Bose–Hubbard model on the edge-centred diamond lattice at filling 3

Each site of the infinite edge-centred diamond lattice (a B site divides each bond of a diamond lattice of A sites) holds any number of bosons, n = b†b. An A site (1/3 of all) has 4 neighbours, and a B site has 2 neighbours.
H = −Σ_⟨ij⟩ K_ij + Σ u_i, with K_ij = b_i†b_j + h.c. and u = 4n(n − 1).
Bound e, the lowest energy per site at mean density ⟨n⟩ = 3.

Bounds and percentage ranges are rounded outwards (lower ends down, upper ends up). Gaps and other percentages come from the printed numbers.

Anderson's bound writes H as a sum of overlapping cluster Hamiltonians h, each at least its lowest level. A chemical potential handles the density: replacing u by v = u − 19.6n shifts e by −58.8. Each h conserves N = Σ n, so small N can be diagonalized (levels at or near the minimum are rounded down, to certified floors). For the tail of large N, h is bounded by a sum of one-site floors, since ±K_ij ≤ n_i + n_j.
A bond, from A to B, has h = −K₁₂ + ¼v₁ + ½v₂. For N = 0…8 the lowest levels are 0, −9.996, −16.716, −22.081, −26.015, −28.648, −29.9593, −29.927, −28.572. For whole n the floor is n² − 6.9n ≥ 3n − 24.5 on A and 2n² − 12.8n ≥ 3n − 31.2 on B, so h ≥ 3N − 55.7, which is at least −28.7 from N = 9 on. So e ≥ 58.8 + 4/3 × (−29.9593) ≥ 18.854.

For the star of bonds around an A site, let h be u − 17.43n at the centre, plus the mean of 2u − 34.86n − 4K over its 4 neighbours. For N = 0…19 the lowest levels are 0, −17.867, −29.639, −39.889, −49.426, −58.326, −66.461, −73.457, −79.52, −84.781, −89.237, −92.781, −95.375, −97.091, −97.962, −97.964, −97.052, −95.24, −92.557, −89.004. For whole n the floor is 4n² − 25.43n ≥ 3n − 49.72 on the centre and 2n² − 11.715n ≥ 3n − 26.86 on each of 4 tips, so h ≥ 3N − 157.16, which is at least −97.16 from N = 20 on. The stars add up to H with u replaced by u − 17.43n, so e ≥ 52.29 + 1/3 × (−97.964) ≥ 19.635.

Trial states bound e from above. The best Gutzwiller product of one-site states that was found has probabilities P(0), P(1), … ≈ <0.001, 0.019, 0.210, 0.467, 0.256, 0.045, 0.003, <0.001, … with |⟨b⟩| = 1.60 on A, and <0.001, 0.013, 0.238, 0.553, 0.182, 0.014, <0.001, … with |⟨b⟩| = 1.46 on B. From its unrounded amplitudes, on-site energy 26.426 and hopping −6.215 give e ≤ 20.211. Products of clusters of 2 and 1 sites, holding 1/4 of the bonds, give 20.157. Those of 4 sites, holding 9/16 of the bonds, give 20.079.

In the table, a cluster's bonds first have equal weights within a class, each with its share of its ends. Then each u, n and bond gets its own weight. The chemical potential is optimized for every entry. Sectors up to the listed N (lower for a row's smaller clusters) are certified one by one, on symmetric states, which hold the lowest level by Perron–Frobenius. A double star is a bond and every bond that touches it. An asterisk means that the tail's floor is reached, so a higher N could do better. Gaps from the reweighted bounds to 20.079 are relative to T = 6.28, the size of the hopping energy in the cluster product.
clusters | sites | N ≤ | states in the largest sector | e ≥ (equal) | e ≥ (reweighted) | gap | seconds
bonds | 2 | 24 | 25 | 18.854 | 18.854 | 20% | 0.1
stars | 5, 3 | 23 | 1123 | 19.544 | 19.635 | 7.1% | 1
double stars | 6 | 33 | 101961 | 19.671 | 19.723* | 5.7% | 100

For the double stars, leaving the weights of n, of u or of the bonds unoptimized gives 19.687, 19.681 or 19.690. With all weights free, also making equivalent sites agree on every P(n) up to n = 6 gives 19.724. Thus 19.724 ≤ e ≤ 20.079, and the Gutzwiller bound is too high by 2.1% to 7.8% of T.

With the hopping scaled by s, using reweighted stars:
s | e ≥ | Gutzwiller e ≤ | its largest |⟨b⟩|
1/4 | 23.660 | 23.956 | 0.93
1/2 | 22.618 | 23.038 | 1.43
3/4 | 21.208 | 21.709 | 1.54
5/4 | 17.968 | 18.615 | 1.63
3/2 | 16.240 | 16.951 | 1.66
2 | 12.659 | 13.479 | 1.71
As e is concave in s, the true hopping energy at s = 1 is at least (12.659 − 20.079)/1 = −7.42 and at most (20.079 − 22.618)/0.5 = −5.078.